The mixture A₄B₄C₂ in a one-dimensional trap, with contact forces

Four bosons A of mass 1, four bosons B of mass 3 and two bosons C of mass 3 move in ℝ, each with p²/2m + ½mx² (ħ = ω = 1). A pair at distance r has V = 0 for AA, V = δ(r) for AB, V = −0.25δ(r) for AC, V = 0 for BB, V = δ(r) for BC and V = 0.25δ(r) for CC. E is the ground-state energy.

Bounds, including those on the pairs' levels, are rounded outwards (lower ones down, upper ones up). The gap and percentages come from the printed numbers.

The total mass is 4 + 12 + 6 = 22. Post's identity makes H − 1/2 a sum of pair terms ½wp² + ½kr² + V, with k = mm′/22 and w = (m + m′)²/(22mm′). For gδ(r) the lowest level is η√(wk), where 2Γ(¾ − η/2)/Γ(¼ − η/2) = −γ and γ = g/(w³k)^¼.
pair | number | k | w | √(wk) | γ | η | level ≥
AA | 6 | 1/22 | 2/11 | 0.09091 | 0 | 0.5000 | 0.0454
AB | 16 | 3/22 | 8/33 | 0.1818 | 4.763 | 1.2873 | 0.2340
AC | 8 | 3/22 | 8/33 | 0.18182 | −1.190785 | −0.58137 | −0.1058
BB | 6 | 9/22 | 2/11 | 0.2727 | 0 | 0.5000 | 0.1363
BC | 8 | 9/22 | 2/11 | 0.2727 | 4.491 | 1.2762 | 0.3480
CC | 1 | 9/22 | 2/11 | 0.27273 | 1.1227 | 0.92368 | 0.2519
So E ≥ 0.5 + 6 × 0.0454 + 16 × 0.2340 − 8 × 0.1058 + 6 × 0.1363 + 8 × 0.3480 + 0.2519 = 7.5237.

The internal kinetic energy of A₄, B₄ and C₂ can be reshared, since any normalized mix of pᵢ − P/N, pⱼ − P′/N′ and two species' relative momentum is conjugate to r, with P and P′ their total momenta. A share s from N bosons of total mass M gives like pairs w = 4s/M, and n unlike pairs √w = Σ√(s(N − 1)²/Mn) + √((M + M′)²/22MM′n). A gives 0.045 (was 2/11) to AA, 0.518 (was 6/11) to AB and 0.437 (was 3/11) to AC; B gives 0.32 (was 2/11) to AB, 0.247 (was 6/11) to BB and 0.433 (was 3/11) to BC; C gives 0.333 (was 2/11) to AC, 0.534 (was 6/11) to BC and 0.133 (was 3/11) to CC (90 ms to optimize).
pair | w, rounded down | √(wk) | γ | η | level ≥
AA | 0.045 × 1 ≥ 0.045000 | 0.04523 | 0 | 0.5000 | 0.0226
AB | [√(0.518 × 9/64) + √(0.32 × 3/64) + √(1/66)]² ≥ 0.26570 | 0.19035 | 4.44664 | 1.27434 | 0.2425
AC | [√(0.437 × 9/32) + √(0.333 × 1/48) + √(25/1056)]² ≥ 0.34543 | 0.2170 | −0.9131 | −0.2430 | −0.0528
BB | 0.247 × 1/3 ≥ 0.082333 | 0.1835 | 0 | 0.5000 | 0.0917
BC | [√(0.433 × 3/32) + √(0.534 × 1/48) + √(9/352)]² ≥ 0.21795 | 0.2986 | 3.920 | 1.2490 | 0.3729
CC | 0.133 × 2/3 ≥ 0.088666 | 0.1905 | 1.9238 | 1.0732 | 0.2044
Now E ≥ 0.5 + 6 × 0.0226 + 16 × 0.2425 − 8 × 0.0528 + 6 × 0.0917 + 8 × 0.3729 + 0.2044 = 7.8310.

From above take exp(−½Σar²), with a = 0.073 for AA, −0.0098 for AB, 0.27 for AC, 0.52 for BB, 0.098 for BC and 0.33 for CC. A pair has ⟨r²⟩ = (1/2)R and ⟨δ⟩ = 1/√(πR), where R is its resistance in a network of conductances a. Modes within A have stiffness 4 × 0.073 − 4 × 0.0098 + 2 × 0.27 = 0.7928, within B have stiffness −4 × 0.0098 + 4 × 0.52 + 2 × 0.098 = 2.2368 and within C have stiffness 4 × 0.27 + 4 × 0.098 + 2 × 0.33 = 2.132. Energies are rounded up.
pair | R | (1/4)a(1/m + 1/m′) | (1/4)kR | ⟨V⟩ | all such pairs
AA | 2/0.7928 ≈ 2.523 | 0.0365 | 0.0287 | 0 | 0.3912
AB | (3/4)/0.7928 + (3/4)/2.2368 + 1/0.4184 ≈ 3.671 | −0.0032 | 0.1252 | 0.2945 | 6.6640
AC | (3/4)/0.7928 + (1/2)/2.132 + 1/1.964 ≈ 1.6897 | 0.0900 | 0.0577 | −0.1085 | 0.3136
BB | 2/2.2368 ≈ 0.8941 | 0.0867 | 0.0915 | 0 | 1.0692
BC | (3/4)/2.2368 + (1/2)/2.132 + 1/0.6149 ≈ 2.196 | 0.0164 | 0.2246 | 0.3808 | 4.9744
CC | 2/2.132 ≈ 0.9381 | 0.0550 | 0.0960 | 0.1457 | 0.2967
With the centre of mass, E ≤ 14.2091.

So 7.8310 ≤ E ≤ 14.2091. The gap 6.3781 is 73% of the trial state's Σ|⟨V⟩| = 8.77, and resharing closed 5% of Post's. Gaussians of the unrounded widths overshoot the reshared levels by totals of 0.0634 for AA, 3.1247 for AB, 0.4249 for AC, 0.1369 for BB, 2.0585 for BC and 0.0609 for CC, leaving 0.5088 for the trial state's extra kinetic energy and rounding. Repulsion wins, as E is above the free 5.

Changing only AB gives:
V for AB | A's share to AB | Post | reshared | upper
−δ(r) | 0.937 | −29.190 | −14.911 | −3.792
0.5δ(r) | 0.425 | 7.067 | 7.372 | 11.662
2δ(r) | 0.583 | 7.813 | 8.173 | 18.419